A gap by homotopy, when a simple bound is too crude: one N=N bond and one lone pair of diazirine with its N2–N3 bond stretched to 1.40 Å

Diazirine (CH₂N₂, SMILES C1N=N1, with its heavy atoms numbered from the left), with its N2–N3 bond stretched from 1.22 to 1.40 Å. We keep 6 electrons in 5 localized RHF/cc-pVDZ orbitals, and freeze the other 16. Filled in the mean field: 1 = σ(N2–N3), 2 = sp(N3), 3 = π(N2–N3). Empty: 4 = π*(N2–N3), 5 = σ*(N2–N3).
H = Σ h_pq E_pq + ½ Σ (pq|rs) (E_pq E_rs − δ_qr E_ps), where E_pq = a†_p↑ a_q↑ + a†_p↓ a_q↓. It is defined by these rounded integrals, in millihartree, with h_pq = h_qp and (pq|rs) = (qp|rs) = (rs|pq). Any others are small, and are set to zero.
h11 = −3710, h22 = −3328, h33 = −2884, h44 = −2768, h55 = −2735, h12 = −228, h15 = 270, h25 = 113, h34 = 297
(11|11) = 764, (11|22) = 492, (11|33) = 547, (11|44) = 553, (11|55) = 696, (22|22) = 774, (22|33) = 450, (22|44) = 496, (22|55) = 519, (33|33) = 499, (33|44) = 517, (33|55) = 535, (44|44) = 562, (44|55) = 567, (55|55) = 692
(12|12) = 29, (13|13) = 48, (14|14) = 20, (15|15) = 187, (23|23) = 42, (24|24) = 61, (25|25) = 50, (34|34) = 177, (35|35) = 26, (45|45) = 33
(11|12) = 34, (11|25) = −63, (22|12) = 9, (22|15) = −150, (22|25) = 39, (22|34) = −174, (33|12) = 15, (33|25) = −31, (44|12) = 10, (44|25) = −24, (55|12) = 19, (55|25) = −44
(12|15) = −24, (12|25) = −31, (12|34) = −13, (13|23) = 18, (13|24) = −23, (13|45) = 36, (14|23) = −11, (14|24) = 9, (14|35) = 22, (15|25) = −13, (15|34) = 143, (23|24) = −50, (23|35) = −12, (23|45) = 12, (24|35) = 9, (24|45) = −16, (25|34) = −21

The aim is a proved window on the lowest singlet level of one symmetry, starting from an operator below H whose levels can be written down. The exact low levels and their states were computed first, by diagonalization. No proof relies on them, but they were used to pose the problem, and help to choose the symmetry, where to start, which bounds to try or keep and when to stop. A ket such as |22ud0⟩ is the normalized, spin-adapted configuration with those occupations n1, n2, …, where u and d are single electrons that raise and lower the running spin by ½ (Condon–Shortley phases, creators in orbital order). Numbers are shown rounded, so 0.00 need not be exactly zero, and bounds are rounded outwards. Any number whose inputs aren't all shown comes from unrounded values, and a list of the lowest or largest may stop within a tie.

Setting up
Every term of H conserves the parity of n3 + n4. E₁ ≤ E₂ ≤ … are the levels of H on the 28 singlet configurations of 6 electrons with n3 + n4 even.
Measure energies from ⟨22200|H|22200⟩ = 2h11 + 2h22 + 2h33 + (11|11) + (22|22) + (33|33) + 4(11|22) + 4(11|33) + 4(22|33) − 2(12|12) − 2(13|13) − 2(23|23) = −2·3710 − 2·3328 − 2·2884 + 764 + 774 + 499 + 4·492 + 4·547 + 4·450 − 2·29 − 2·48 − 2·42 = −12089. The mean field of |22200⟩, F_pq = h_pq + Σ_r n_r [(pq|rr) − ½(pr|rq)], has F11 = −945, F22 = −741, F33 = −481, F44 = 106, F55 = 502 and F12 = −173, with the rest at most 1 in size.
The lowest diagonal energies:
  |22200⟩ at 0
  ⟨22ud0|H|22ud0⟩ = F44 − F33 − (33|44) + 2(34|34) = 106 + 481 − 517 + 2·177 = 424 (π → π*)
  ⟨22020|H|22020⟩ = 2F44 − 2F33 + (33|33) + (44|44) − 4(33|44) + 2(34|34) = 2·106 + 2·481 + 499 + 562 − 4·517 + 2·177 = 521 (π² → π*²)
  ⟨2u20d|H|2u20d⟩ = F55 − F22 − (22|55) + 2(25|25) = 502 + 741 − 519 + 2·50 = 824 (sp(N3) → σ*)

A trial state for E₁
Let ψ be the normalized lowest state in a trial space of selected configurations, with the mean μ (an upper bound), the residual r = (H − μ)ψ and the variance σ² = |r|². Select |22200⟩. Then μ = 0.0 and σ² = 148000. Adding a configuration f, with residual r and Δ = H_ff − μ, should lower μ by the second-order gain √(Δ²/4 + r²) − Δ/2 ≈ r²/Δ. Each addition cancels its share of σ², but brings new residuals.
Candidates to add:
  |22020⟩: r = 177, Δ = 521, gain 54, share 21%
  |u2udd⟩ (σ π → π* σ*): r = 210, Δ = 1381, gain 31, share 30%
  |u2dud⟩: r = −165, Δ = 1133, gain 24, share 18%
  |02202⟩ (σ² → σ*²): r = 187, Δ = 1940, gain 18, share 24%
Add |22020⟩, |u2dud⟩ and |02202⟩, the best three of these for μ. Then μ = −84.7 and σ² = 21600. Choosing by gain gives μ = −78.3, σ² = 38500. Choosing by share gives μ = −79.2, σ² = 27700. If the first level is E and the second is at least β > μ, then ⟨(H − E)(H − β)⟩ ≥ 0 gives Temple's bound E ≥ μ − σ²/(β − μ), whose last term is the loss.

Dropping every square
For any occupations ν, put ρ_pp = n_p − ν_p and, for p < q, ρ_pq = E_pq + E_qp. With a and b running over these pairs, H = c + Σ u_a ρ_a + W, where W = ½ Σ (a|b) ρ_a ρ_b and u_pq = h_pq + Σ_r [ν_r (pq|rr) − ½(pr|rq)]. Any part of W with a positive definite matrix is a sum of squares and can be dropped, as in Onsager's argument.
Take ν from |22200⟩, so that u_pq = F_pq + ½ Σ_r (ν_r − 1)(pr|rq):
  u11 = −945 + ½(764 + 29 + 48 − 20 − 187) = −628
  u22 = −741 + ½(29 + 774 + 42 − 61 − 50) = −374
  u33 = −481 + ½(48 + 42 + 499 − 177 − 26) = −288
  u44 = 106 + ½(20 + 61 + 177 − 562 − 33) = −62.5
  u55 = 502 + ½(187 + 50 + 26 − 33 − 692) = 271
  u12 = −173 + ½(34 + 9 + 18 − 9 + 13) = −140.5
  u25 = 0 + ½(−24 + 39 − 12 + 16 + 44) = 31.5
  u34 = −1 + ½(−50) = −26
  u15 = −14.5
There W has the mean ½ Σ (pq|pq)⟨ρ_pq²⟩ = 20 + 187 + 61 + 50 + 177 + 26 = 521, so c = −521. The matrix (a|b) is positive definite, by an exact check, so W ≥ 0. That leaves the one-electron operator 2059 + Σ u_pq E_pq. Rotating the orbitals within each symmetry to diagonalize u turns its diagonal into −690.4, −313.7, −291.0, −59.5 and 273.1. The lowest fillings in this sector:
  22200, one singlet: 2059 − 2·690.4 − 2·313.66 − 2·290.96 = −531.0
  22110, one singlet: −531.0 + 290.96 − 59.54 = −299.6
  22020, one singlet: −531.0 + 2·290.96 − 2·59.54 = −68.2
  20220, one singlet: −531.0 + 2·313.66 − 2·59.54 = −22.8
  21201, one singlet: −531.0 + 313.66 + 273.06 = 55.7
  21111, two singlets: −531.0 + 313.66 + 290.96 − 59.54 + 273.06 = 287.1
  11220, one singlet: −531.03 + 690.39 + 313.66 − 2·59.54 = 353.9
So E₁ ≥ −532, E₂ ≥ −300, E₅ ≥ 55 and E₆ ≥ 287. With β = −300, which isn't above μ, there's no bound yet.

Putting the squares back gradually
Call that one-electron operator B. As V = H − B ≥ 0, every level of H(s) = B + sV rises with s. So start from a level of B that is high enough, and raise s, so that the level below rises towards it. A lower bound on that level there holds for all larger s, which leaves one level fewer to follow (Goerisch's and Plum's homotopy).
The eigenvalues θ₁ ≤ θ₂ ≤ … of H in a trial space of selected configurations (Ritz values) bound the levels from above. Their unit vectors φ_k, with the largest coefficient positive, have residuals r_k = (H − θ_k)φ_k outside that space. Lehmann's bound is Temple's for m states at once. If level m + 1 is at least β > θ_m, then levels 1 to m are at least the eigenvalues, in order, of the matrix L_kl = θ_k δ_kl − r_k·r_l/√((β − θ_k)(β − θ_l)). For every s, select the 24 configurations with at most three electrons moved from |22200⟩. Each bound is L's top eigenvalue. At each stage, scan all the remaining s up to 1, in steps of 0.02, and take the one with the highest bound plus 15s, which favours long steps. The rows show that s, up to two others near it and the one nearest the estimate. The homotopy was run from each of B's levels 3 to 8, in each of two trial spaces. The run below was picked, among those of at most four stages that raise s at least twice, for a wide gap at a low cost. A run with more stages reached β = 63 (computed).
At s = 0, θ₅ = 56 belongs to 0.90|2u20d⟩ − 0.40|u220d⟩ + …, in which ⟨V⟩ = 821. So it should reach β = 287 near s = 231/821 = 0.28. From the scan:
  s = 0.18: θ₅ = 190.6, L55 = 190.56 − 12.1/96.4 = 190.4, level 5 ≥ 190
  s = 0.24: θ₅ = 231.1, L55 = 231.06 − 30.3/55.9 = 230.5, level 5 ≥ 230
  s = 0.28: θ₅ = 257.2, L55 = 257.2 − 70.5/29.8 = 254.8, level 5 ≥ 254
  s = 0.3: θ₅ = 270.0, L55 = 269.98 − 102.7/17.02 = 263.95, level 5 ≥ 263
Take s = 0.3, so E₅ ≥ 263.
At s = 0.3, θ₄ = 223 belongs to 0.71|20220⟩ + 0.65|ud220⟩ + …, in which ⟨V⟩ = 760. So it should reach β = 263 near s = 0.3 + 40/760 = 0.35. From the scan:
  s = 0.3: θ₄ = 223.4, L44 = 223.4 − 1170/39.6 = 193.9, level 4 ≥ 193
  s = 0.36: θ₄ = 268.3, too far
Take s = 0.3, so E₄ ≥ 193.
At s = 0.3, θ₃ = 100 belongs to 0.97|22020⟩ − 0.12|u2udd⟩ + …, in which ⟨V⟩ = 539. So it should reach β = 193 near s = 0.3 + 93/539 = 0.47. From the scan:
  s = 0.3: θ₃ = 100.2, L33 = 100.2 − 2160/92.8 = 76.9, level 3 ≥ 76
  s = 0.36: θ₃ = 132.3, L33 = 132.3 − 2920/60.7 = 84.2, level 3 ≥ 84
  s = 0.48: θ₃ = 195.0, too far
Take s = 0.36, so E₃ ≥ 84.
At s = 0.36, θ₂ = −64 belongs to 0.97|22ud0⟩ − 0.13|u220d⟩ + …, in which ⟨V⟩ = 603. So it should reach β = 84 near s = 0.36 + 148/603 = 0.61. From the scan:
  s = 0.52: θ₂ = 29.2, L22 = 29.2 − 190/54.8 = 25.7, level 2 ≥ 25
  s = 0.6: θ₂ = 74.1, L22 = 74.05 − 209.9/9.95 = 52.95, the other entries lift the top eigenvalue to 53.1, level 2 ≥ 53
  s = 0.64: θ₂ = 96.1, too far
Take s = 0.6, so E₂ ≥ 53.

Closing the window on E₁
With β = 53, E₁ ≥ −84.7 − 21600/138 = −242. From here, aim for a window of at most 2 on E₁.

Improving the trial state for E₁
The largest |r| are 83 on |u2udd⟩, 83 on |02022⟩ and 47 on |20220⟩. Totals above each cut:
  above 50: two configurations, gain 7.4, share 64%
  above 30: six configurations, gain 12, share 95%
  above 10: nine configurations, gain 12, share 99%
  above 5: 13 configurations, gain 13, share 99.6%
This step's goal is to bring the window on E₁ below 1.8. Of the cuts on |r| that were tried (50, 30, 20 and 10), take the highest that meets the goal. Add all above 10, and then any whose new residuals are above it, which takes the trial space from four to 18 configurations. Then μ = −99.53 and σ² = 124. So E₁ ≥ −99.53 − 124/153 = −100.35.

Result
So E₁ lies in [−100.35, −99.53], a window of 0.82. Diagonalization gives E₁ = −99.658 and E₂ = 284 (computed).